Intermediate Hamiltonians for a power plus a logarithm in two dimensions

In the continuum in two dimensions, H = −∇² + V(r) (ħ = 1, mass ½), with V(r) = r² − 4 ln r. Bound the lowest level E with m = 0 and with |m| = 1, by splitting off a solvable harmonic Hamiltonian H₀ and projecting the rest on N functions. Errors, in brackets, are relative to the kinetic energy.

Bounds are rounded outwards (lower ones down, upper ones up). Errors come from the printed numbers.

Write H = H₀ + W with W > 0. By Cauchy–Schwarz, W ≥ Σ|i⟩(B⁻¹)ᵢⱼ⟨j| for any N functions, where Bᵢⱼ = ⟨i|1/W|j⟩. Bazley takes H₀'s lowest eigenstates, so the levels are bounded below by those of an N×N matrix, but capped at the first level of H₀ that is left out. Ritz's upper bound uses ⟨i|W|j⟩ in place of B⁻¹. Integrals and eigenvalues are enclosed in interval arithmetic, and errors are measured from the middle of a validated node count's interval. The tables give that matrix's lowest eigenvalue, the cap, and the resulting bounds.

For m = 0, 1.90774 < E < 1.90775, with a kinetic energy near 0.589, and the next level is between 4.8707 and 4.8708, with a kinetic energy near 2.21. The base potential 0.64r² − 1.83 leaves W = 1.83 + 0.36r² − 4 ln r. H₀'s levels begin −0.23, 2.97 and 6.17, and its first two reduced radial functions are √r e^(−2r²/5) and (1 − 4r²/5)√r e^(−2r²/5). In the first, ⟨1/W⟩ ≈ 0.597343, whose inverse 1.67408 replaces ⟨W⟩ ≈ 2.98814. For N = 2, with normalized functions, B ≈ [[0.597343, −0.501189], [−0.501189, 1.44624]] and B⁻¹ ≈ [[2.36040, 0.817986], [0.817986, 0.974918]].
N | matrix's lowest | cap | lower | Ritz | lower, next level
1 | 1.4441 | 2.97 | 1.444 (79%) | 2.759 (145%) | 2.97 (86%)
2 | 1.8161 | 6.17 | 1.816 (16%) | 1.936 (4.8%) | 4.25 (28%)
3 | 1.8962 | 9.37 | 1.896 (2.0%) | 1.9114 (0.62%) | 4.53 (15%)
4 | 1.89845 | 12.57 | 1.8984 (1.6%) | 1.9101 (0.40%) | 4.799 (3.2%)
6 | 1.90043 | 18.97 | 1.9004 (1.2%) | 1.9092 (0.25%) | 4.841 (1.3%)

Lowering the base to 0.64r² − 6.6 makes W more nearly constant, but lowers the caps. In its lowest state, ⟨1/W⟩ ≈ 0.137667, whose inverse 7.26390 replaces ⟨W⟩ ≈ 7.75814. For N = 2, with normalized functions, B ≈ [[0.1376672, −0.02746593], [−0.02746593, 0.1644126]] and B⁻¹ ≈ [[7.51434, 1.25531], [1.25531, 6.29196]].
N | matrix's lowest | cap | lower | Ritz | lower, next level
1 | 2.2639 | −1.8 | −1.80 (629%) | 2.759 (145%) | −1.80 (302%)
2 | 1.90517 | 1.4 | 1.400 (86%) | 1.936 (4.8%) | 1.40 (157%)
3 | 1.90338 | 4.6 | 1.9033 (0.75%) | 1.9114 (0.62%) | 4.60 (12%)
4 | 1.90371 | 7.8 | 1.9037 (0.69%) | 1.9101 (0.40%) | 4.852 (0.85%)
6 | 1.90433 | 14.2 | 1.9043 (0.58%) | 1.9092 (0.25%) | 4.858 (0.58%)
The cap sets the lower bound on E at N = 1 and 2.
The lowered base gives the better lower bound on E at N = 3, 4 and 6.

For |m| = 1, 2.591364 < E < 2.591365, with a kinetic energy near 1.28, and the next level is between 5.88234 and 5.88235, with a kinetic energy near 3.15. With the base 0.64r² − 1.83, H₀'s levels begin 1.37, 4.57 and 7.77, and its first two reduced radial functions are r^(3/2) e^(−2r²/5) and (1 − 2r²/5)r^(3/2) e^(−2r²/5). In the first, ⟨1/W⟩ ≈ 1.098532, whose inverse 0.910306 replaces ⟨W⟩ ≈ 1.43814. For N = 2, with normalized functions, B ≈ [[1.098532, −0.6002616], [−0.6002616, 1.457310]] and B⁻¹ ≈ [[1.17469, 0.483853], [0.483853, 0.885493]].
N | matrix's lowest | cap | lower | Ritz | lower, next level
1 | 2.280 | 4.57 | 2.28 (24%) | 2.81 (17%) | 4.57 (42%)
2 | 2.466 | 7.77 | 2.46 (10%) | 2.624 (2.5%) | 5.53 (11%)
3 | 2.5752 | 10.97 | 2.575 (1.3%) | 2.5948 (0.27%) | 5.60 (9.0%)
4 | 2.58647 | 14.17 | 2.5864 (0.39%) | 2.59230 (0.073%) | 5.816 (2.1%)
6 | 2.58937 | 20.57 | 2.5893 (0.16%) | 2.59166 (0.023%) | 5.8724 (0.32%)

Lowering the base to 0.64r² − 6.6 makes W more nearly constant, but lowers the caps. In its lowest state, ⟨1/W⟩ ≈ 0.165133, whose inverse 6.05572 replaces ⟨W⟩ ≈ 6.20814. For N = 2, with normalized functions, B ≈ [[0.165133, −0.0189119], [−0.0189119, 0.169878]] and B⁻¹ ≈ [[6.13393, 0.682868], [0.682868, 5.96260]].
N | matrix's lowest | cap | lower | Ritz | lower, next level
1 | 2.6557 | −0.2 | −0.20 (218%) | 2.81 (17%) | −0.20 (193%)
2 | 2.58708 | 3 | 2.5870 (0.34%) | 2.624 (2.5%) | 3.00 (92%)
3 | 2.58888 | 6.2 | 2.5888 (0.20%) | 2.5948 (0.27%) | 5.869 (0.42%)
4 | 2.59010 | 9.4 | 2.5901 (0.099%) | 2.59230 (0.073%) | 5.8726 (0.31%)
6 | 2.590698 | 15.8 | 2.59069 (0.053%) | 2.59166 (0.023%) | 5.8793 (0.097%)
The cap sets the lower bound on E at N = 1.
The lowered base gives the better lower bound on E at N = 2, 3, 4 and 6.